Matching powers in a factorization for a decic potential in three dimensions

A particle in three dimensions has H = −∇² + V with V = 9r¹⁰ − 18r⁸ + 21r⁶ − 33r⁴ + 19r² (ħ²/2m = 1). E₀ is its lowest energy. Choose the factorization so as to cancel as much of V as possible. Does it give E₀ exactly?

Bounds are rounded outwards (lower ones down, upper ones up). Percentages come from the rounded numbers as printed.

The ground state has no node, so work among radial states. Here ∇²ψ = ψ″ + 2ψ′/r, with weight r².

For real W(r), integrating ‖ψ′ + Wψ‖² by parts gives H = A†A + U, with A = d/dr + W and U = V + div W − W², where div W = W′ + 2W/r (it is enough to treat ψ that vanish near r = 0). As A†A ≥ 0, E₀ ≥ inf U, and a number lies under U if the difference can be written with no negative term. Take W = ar⁵ + br³ + kr, and cancel the coefficients in U of
  r¹⁰: 9 − a² = 0, take a = 3
  r⁸: −2ab − 18 = −6b − 18 = 0, so b = −3
  r⁶: −2ak − b² + 21 = 12 − 6k = 0, so k = 2

With W = 3r⁵ − 3r³ + 2r,
  div W = 21r⁴ − 15r² + 6 and W² = 9r¹⁰ − 18r⁸ + 21r⁶ − 12r⁴ + 4r²
  U = 6
is constant. A annihilates χ = exp(−∫W), and χ = e^(−r⁶/2 + 3r⁴/4 − r²) has finite energy. So E₀ = 6 exactly.

For comparison: the state ψ = e^(−ar²/2) has ⟨rⁿ⁺²⟩/⟨rⁿ⟩ = (n + 3)/(2a), and kinetic energy 3a/2. So ⟨H⟩ = 3a/2 + 93555/(32a⁵) − 8505/(8a⁴) + 2205/(8a³) − 495/(4a²) + 57/(2a), which has a minimum near a = 3.60, and a = 3 gives E₀ ≤ 9/2 + 385/32 − 105/8 + 245/24 − 55/4 + 19/2 = 899/96 < 9.4. That is too high by 36% of the zero-point energy (9.36).